Quantum Max Cut on a graph with 7 vertices and 10 edges

On 7 qubits, hᵢⱼ = (1 − SWAPᵢⱼ)/2 projects on a singlet. Bound the top eigenvalue λ of Σ hᵢⱼ over the 10 edges 1–2, 1–7, 2–3, 3–4, 3–5, 3–7, 4–5, 5–6, 5–7, 6–7.

Bounds are rounded outwards (lower ones down, upper ones up). Percentages come from the printed bounds, and the share of λ that the matching achieves is rounded down.

Any state's score bounds λ from below. A maximum cut, {1,3,5,6} | {2,4,7}, misses 3–5, 5–6, and scores 8/2 as a product state. Singlets on the matching 1–7, 3–4, 5–6 leave 1/4 on the other edges, and score 3 + 7/4 = 4.75.

From above, a star of d edges has Σh ≤ (d+1)/2, so the positive parts of 2⟨h⟩ − 1 form a fractional matching. Its dual, yᵢ + yⱼ ≥ 1 with y = 1/2 on every vertex, gives λ ≤ (10 + 3.5)/2 = 6.75.

Squares of Hermitian operators are nonnegative, and expand by h² = h and {hᵢⱼ, hᵢₖ} = (hᵢⱼ + hᵢₖ − hⱼₖ)/2. Images are under (1 2)(3 7)(4 6).
  (3 − 2(h₁₂ + h₁₇))² = 9 − 6(h₁₂ + h₁₇) − 2h₂₇, weight 26, 2 images
  (5 − (h₃₅ + h₅₇) − 3(h₄₅ + h₅₆))² = 25 − 5.5(h₃₅ + h₅₇) − 13.5(h₄₅ + h₅₆) − 1.5(h₃₄ + h₃₆ + h₄₇ + h₆₇) − 0.5h₃₇ − 4.5h₄₆, weight 7
  (7 − 4(h₁₇ + h₃₇) − h₅₇ − 2h₆₇)² = 49 − 26(h₁₇ + h₃₇) − 8(h₅₇ + h₁₃) − 15h₆₇ − 2(h₁₅ + h₃₅) − 4(h₁₆ + h₃₆) − h₅₆, weight 6, 2 images
  (3 − 2(h₃₄ + h₃₅ + h₄₅))² = 9 − 6(h₃₄ + h₃₅ + h₄₅), weight 36, 2 images
The weighted sum is ≥ 0, with constant 2×26×9 + 7×25 + 2×6×49 + 2×36×9 = 1879. Dropping non-edges, each coefficient of −h should reach 316:
  1–2: 2×26×6 = 312, short by 4
  1–7, 2–3: 26×6 + 6×26 = 312, short by 4 each
  3–4, 6–7: 7×1.5 + 6×15 + 36×6 = 316.5
  3–5, 5–7: 7×5.5 + 6×2 + 6×8 + 36×6 = 314.5, short by 1.5 each
  3–7: 7×0.5 + 2×6×26 = 315.5, short by 0.5
  4–5, 5–6: 7×13.5 + 6×1 + 36×6 = 316.5
Since h ≤ 1, λ ≤ (1879 + 15.5)/316 < 5.9953.

Diagonalization certifies 5.66239 ≤ λ ≤ 5.66240. Measured from the lower end, the stars are 19% off and these squares 5.9%. At level k of a hierarchy, a semidefinite program finds the best sum of squares of degree-k polynomials in Paulis or swaps:
  Pauli level 1 (12 moments): λ ≤ 7.6425, 35% off
  swap level 1 (69 moments): λ ≤ 5.7288, 1.2% off
  Pauli level 2 (69 moments): λ ≤ 5.6761, 0.24% off
  swap level 2 (125 moments, 0.9 s): λ ≤ 5.66240, <0.001% off

Uncertified ⟨h⟩ at swap level 1 (in brackets, the top eigenstate), for one edge of each symmetry class: 0.75 (0.76) on 1–2, 0.71 (0.71) on 1–7, 0.46 (0.40) on 3–4, 0.29 (0.29) on 3–5, 0.67 (0.69) on 3–7, 0.69 (0.70) on 4–5. The relaxation puts 7.582 on the 21 pairs within {1…7}, where a total spin ≥ 1/2 allows (7 − 1)(7 + 3)/8 = 7.5. That constraint alone gives 5.7148, closing 21% of the gap.

Total spin 7/2 scores 0. For each lower total spin S, the top eigenvalue, and its bound from swap level 1 with ⟨hS²⟩ = S(S+1)⟨h⟩ imposed:
  S = 5/2, irrep [6,1], dimension 7 − 1 = 6: x/2 ≈ 2.826, where x³ − 10x² + 29x − 25 = 0; bound 2.826
  S = 3/2, irrep [5,2], dimension 21 − 7 = 14: 4.548; bound 4.665
  S = 1/2, irrep [4,3], dimension 35 − 21 = 14: 5.662; bound 5.707
Only S = 1/2 has a bound reaching λ.

By the printed squares alone, the matching achieves 4.75/5.9953 ≥ 79.2% of λ.